Temple and Schur bounds for Cr₄ as a cubane

All 4 sites are Cr³⁺ (s = 3/2). H = Σ J Sᵢ·Sⱼ over 6 bonds (model values, cm⁻¹):
J = 20 on 1–2, 2–3, 2–4, 3–4
J = 18 on 1–3
J = 16 on 1–4
Bound E(S), the lowest energy of total spin S, and find the ground state's spin.

Bounds are rounded outwards (lower ones down, upper ones up), and the terms of Schur's sum are rounded up. Errors and differences come from the printed numbers.

With S(…) summing spins, H is H₀ = 16 S₁·S₄ + 18 S(1,4)·S₃ + 20 S(1,3,4)·S₂ plus V = 2 S₃·S₄. If S(1,4) and S(1,3,4) have spins a and b, H₀ has Kambe's levels ε = −a(a+1) − b(b+1) + 10 S(S+1) − 131.25. Also 2 S₃·S₄ ≥ −2×(3/2)×(3/2 + 1) = −7.5.

By Weyl, a sector's nth level is at least its nth ε − 7.5; ρ is this bound for n = 2. Its first Kambe state has ⟨H⟩ = η ≥ E, where each bond of V adds J × projection factors × the dot product of the groups it joins. V's squared elements w to other states follow from 6j symbols, and only nonzero ones are listed. Temple gives E ≥ η − Σw/(ρ − η) if η < ρ. The Schur complement gives E ≥ L if L < ρ and Σ w/(ε − 7.5 − L) ≤ η − L.

S = 0, 4 multiplets: (a, b) = (3, 3/2) at ε = −147, (2, 3/2) at −141, (1, 3/2) at −137, (0, 3/2) at −135.
  η = −147 + 2×(1/2)×(−6) = −153, and ρ = −148.5.
  To (2, 3/2) at −141: w = 2²×63/80 = 3.15
  Temple: E ≥ −153 − 3.15/4.5 ≥ −153.700.
  Schur: L = −153.616 works, as 3.15/5.116 ≤ 0.6158 ≤ 0.616.

S = 1, 9 multiplets: (a, b) = (3, 5/2) at ε = −132, (3, 3/2) at −127, (2, 5/2) at −126, (1, 5/2) at −122, …
  η = −132 + 2×(1/2)×(−7/2) = −135.5, and ρ = −134.5.
  To (2, 5/2) at −126: w = 2²×8/5 = 6.4
  Temple: E ≥ −135.5 − 6.4/1 ≥ −141.900, worse than Weyl's −139.5.
  Schur: L = −137.221 works, as 6.4/3.721 ≤ 1.72 ≤ 1.721.

Diagonalization certifies −153.3624 ≤ E(0) ≤ −153.3623. Errors from that upper end, relative to η − E ≈ −153 + 153.3623 = 0.3623, with Schur and Ritz keeping the lowest Kambe states exactly:
  Weyl: ≥ −154.5 (314%)
  Temple: ≥ −153.700 (93%)
  1 state: ≥ −153.616 (70%), ≤ −153 (100%)
  2 states: ≥ −153.380 (4.9%), ≤ −153.337 (7.0%)
  3 states: ≥ −153.3638 (0.41%), ≤ −153.3605 (0.50%)
Second-order perturbation theory, −153 − 3.15/6 ≈ −153.525, is too low by 45% of η − E.

For other spins Weyl gives E(2) ≥ −106.5 from (3, 7/2), E(3) ≥ −55.5 from (3, 9/2), E(4) ≥ 24.5 from (3, 9/2), and no less for the rest. So S = 0 is lowest, by between −137.221 + 153.3623 = 16.1413 and −135.5 + 153.3624 = 17.8624 cm⁻¹.